Bounds on the spin states of a linear σ bridge between a t₂g³ ion with an empty e_g orbital and an e_g³ ion

The cluster has seven orbitals and eight electrons, with model parameters in eV:
- ion A: orbitals xz, yz, xy and z² at ε = −2.5, with z² raised by 1; U = 3, J = 0.5
- ligand L: orbital z at ε = 0; no interaction
- ion B: orbitals z² and x²−y² at ε = −3.5, with x²−y² raised by 1; U = 3, J = 0.5
Each atom has Σ εᵢnᵢ + U Σ nᵢ↑nᵢ↓, plus Kanamori's (U − 5J/2)nᵢnⱼ − 2J Sᵢ·Sⱼ + J(c†ᵢ↑c†ᵢ↓cⱼ↓cⱼ↑ + h.c.) for each pair of its orbitals. The hopping −t Σσ (c†ᵢσ cⱼσ + h.c.) has t = 0.8 for A(z²)–L(z) and B(z²)–L(z).

E(S) is this finite model's lowest energy with total spin S, measured from −6 eV, the rounded minimum without hopping. Which spin is lowest, and how much of the Hilbert space does a proof need?

Bounds are rounded outwards (lower ones down, upper ones up, after a tiny safety margin that can shift even round values). Differences and percentages come from the printed numbers.

Write n(s) for an atom with n electrons and spin s. The atomic multiplets used below are
- A: 3(3/2) at −3; 3(1/2) at −1.5; 4(2) at 0; 4(1) at 2; 4(0) at 3; 5(3/2) at 7.5; 5(1/2) at 9
- L: 0 for any filling
- B: 1(1/2) at −2.5; 2(1) at −4.5; 2(0) at −3.5; 3(1/2) at −3

Sort the states of spin S into classes by the multiplet on each atom. If a state's parts have lengths xₖ, then ⟨H⟩ ≥ Σ fₖxₖ² − 2Σ τₖₗxₖxₗ, where fₖ is class k's atomic energy and τₖₗ, for l < k, is the norm of the hopping between two classes. So this comparison matrix's lowest eigenvalue bounds E(S) from below. H also conserves the parity of the electron count in each of {A(z²), L(z), B(z²)}, A(xz), A(yz), A(xy) and B(x²−y²), so each parity sector can have its own matrix, and E(S) is at least the least of their bounds. Numerically a lowest state lies in (even, odd, odd, odd, odd) for S = 1 and 2. There the matrix has 17 classes for S = 1 and 11 classes for S = 2.

class | A L B | f | τ to earlier rows, S = 1 | τ to earlier rows, S = 2 | x² at the bound, S = 1 | true weight
1 | 3(3/2) 2(0) 3(1/2) | 0 | – | – | 0.869 | 0.881
2 | 3(1/2) 2(0) 3(1/2) | 1.5 | – | no such state | 0.006 | <10⁻⁵
3 | 4(2) 2(0) 2(1) | 1.5 | – | – | 0.017 | 0.017
4 | 4(2) 2(0) 2(0) | 2.5 | no such state | – | – | –
5 | 4(2) 1(1/2) 3(1/2) | 3 | 0.894 to 1, 0.800 to 3 | 0.894 to 1, 0.800 to 3, 0.800 to 4 | 0.082 | 0.083
6 | 4(1) 2(0) 2(1) | 3.5 | – | – | 0.001 | 0.0003
7 | 4(0) 2(0) 2(1) | 4.5 | – | no such state | <10⁻⁵ | <10⁻⁵
8 | 4(1) 2(0) 2(0) | 4.5 | – | no such state | 0.0007 | 0.0003
9 | 4(1) 1(1/2) 3(1/2) | 5 | 0.693 to 1, 0.980 to 2, 0.800 to 6, 0.800 to 8 | 0.693 to 1, 0.800 to 6 | 0.023 | 0.017
10 | 4(0) 1(1/2) 3(1/2) | 6 | 0.566 to 2, 0.800 to 7 | no such state | 0.00007 | <10⁻⁵
11 | 5(3/2) 1(1/2) 2(1) | 9 | 0.800 to 3, 0.800 to 6 | 0.800 to 3, 0.800 to 6 | 0.0003 | 0.0002
12 | 5(3/2) 1(1/2) 2(0) | 10 | 0.800 to 8 | 0.800 to 4 | 0.00002 | 0.00001
13 | 5(1/2) 1(1/2) 2(1) | 10.5 | 0.800 to 6, 0.800 to 7 | 0.800 to 6 | 0.00002 | <10⁻⁵
14 | 5(3/2) 0(0) 3(1/2) | 10.5 | 0.894 to 5, 0.693 to 9, 0.980 to 11, 0.566 to 12 | 0.894 to 5, 0.693 to 9, 0.980 to 11, 0.566 to 12 | 0.001 | 0.001
15 | 5(3/2) 2(0) 1(1/2) | 11 | 0.980 to 11, 0.566 to 12 | 0.980 to 11, 0.566 to 12 | <10⁻⁵ | <10⁻⁵
16 | 5(1/2) 1(1/2) 2(0) | 11.5 | 0.800 to 8 | no such state | <10⁻⁵ | <10⁻⁵
17 | 5(1/2) 0(0) 3(1/2) | 12 | 0.980 to 9, 0.566 to 10, 0.980 to 13, 0.566 to 16 | no such state | 0.0002 | <10⁻⁵
18 | 5(1/2) 2(0) 1(1/2) | 12.5 | 0.980 to 13, 0.566 to 16 | no such state | <10⁻⁵ | <10⁻⁵

With their entries unrounded, the matrices' lowest eigenvalues are at least −0.3862 and −0.3919. Next, keep all states below a cut in f. Alone they give an upper bound. Keeping their coupling to the rest, whose own block is replaced by floors from its comparison matrix, gives a lower bound. For S = 1 the cuts keep 1, 33, 154, 329 and 492 of 588 states. The last row is a verified diagonalization, and the others took 2.7 s in all.

method | E(1) | E(2)
classes by charge alone | ≥ −0.6475 | ≥ −0.6372
classes by multiplet | ≥ −0.3862 | ≥ −0.3919
classes by multiplet and parity | ≥ −0.3862 | ≥ −0.3919
cut at 1 eV | [−0.387, 0.001] | [−0.392, 0.001]
cut at 3 eV | [−0.387, 0.001] | [−0.392, 0.001]
cut at 6 eV | [−0.3841, −0.3575] | [−0.3744, −0.3542]
cut at 10 eV | [−0.3715, −0.3586] | [−0.3666, −0.3549]
cut at 16 eV | [−0.3704, −0.3703] | [−0.3666, −0.3665]
all states | [−0.37033, −0.37032] | [−0.36654, −0.36653]

For S = 1 the multiplet bound in the sector shown misses the last row's upper end by 0.01588 eV, or 4.3% of |E(1)|, which measures the gain from hopping. Making the true state's couplings between classes all negative changes nothing, so the slack comes from its parts not attaining the norms and floors. The ground state is a triplet, as the same diagonalization puts the spins not shown at or above 1.084 eV, and the quintet is 3.78 to 3.80 meV higher. Given its upper bound, the rows down to the cut at 10 eV already exclude the other spin shown. Comparing the bounds by multiplet and parity with each other would wrongly favour S = 2.

With every hopping scaled, the bound by multiplet and parity and a numerical eigenvector give these brackets.

factor | E(1) | E(2) | width/|E(1)|
0.25 | [−0.02279, −0.02272] | [−0.02282, −0.02269] | 0.31%
0.5 | [−0.0925, −0.0914] | [−0.0929, −0.0911] | 1.2%
1.5 | [−0.898, −0.828] | [−0.914, −0.816] | 8.5%
2 | [−1.608, −1.427] | [−1.618, −1.407] | 13%